Onsager's bound for 28 ions in a round harmonic trap

28 classical point ions move in three dimensions: 20 of kind A (charge q = 1) and 8 of kind B (charge q = 2). A pair at distance r has the energy qq′/r, and the trap gives each particle qρ²/2, where ρ is its distance from the centre. Enclose the lowest energy E₀.

Bounds are rounded outwards (lower ones down, upper ones up). Gaps come from the printed bounds, and shares of the gap are rounded so that they add up.

Onsager's idea is to smear each charge over a ball of radius a. By Newton's theorem that can only lower the repulsions, and it adds the self-energy 3q²/(5a). The result is a charged fluid, whose energy is convex in its density, so it can't lie below the fluid's equilibrium.

The fluid. A layer that encloses the charge y balances at ρ³ = y, and adds (3/2)(y²)^(1/3) per unit charge, whose integral is 0.9(y⁵)^(1/3). Here y runs from 0 to 36, so ρ runs from 0 to 3.3019 and the energy is 353.248.

Smearing also raises a particle's trap energy by (3/10)qa². The two costs are least at a³ = q, when the ball has the fluid's density, and then total 0.9q²/a. The table uses the unrounded a.
kind | a | cost each | cost in all
A | 1 | 0.9 | 18.000
B | 1.2599 | 2.85732 | 22.859
Subtracting 40.859 gives E₀ ≥ 312.389.

The best of 300 numerical descents gives 312.389 ≤ E₀ ≤ 313.092. Its particles lie at these ρ:
kind | fluid | crystal | 2a | median distance to the nearest particle of any kind
A | 0.00–3.30 | 4 at 0.96–1.17, 16 at 2.59–2.68 | 2.00 | 1.68
B | 0.00–3.30 | 8 at 2.39–2.42 | 2.52 | 1.95

Overlapping balls account for 9.0% of the gap (uncertified, from unrounded values): 44 AA pairs within 2.00, the closest at 1.58 (3.5%); 43 AB pairs within 2.26, the closest at 1.89 (3.3%) and 9 BB pairs within 2.52, the closest at 2.12 (2.2%). The rest is the smeared crystal's energy above the fluid's. Relative to the correlation energy, 40.16, by which the crystal undercuts the 353.248 of the fluid, the gap is 1.8%. Other shapes, each at its best size, do no better:
smearing | lower bound | gap
hollow spheres | 310.34 | 6.9%
Gaussian clouds | 311.00 | 5.2%
balls of one radius, 1.13 | 311.84 | 3.1%

By the virial theorem the trap holds a third of E₀, so in any ground state its energy is between 104.129 and 104.364.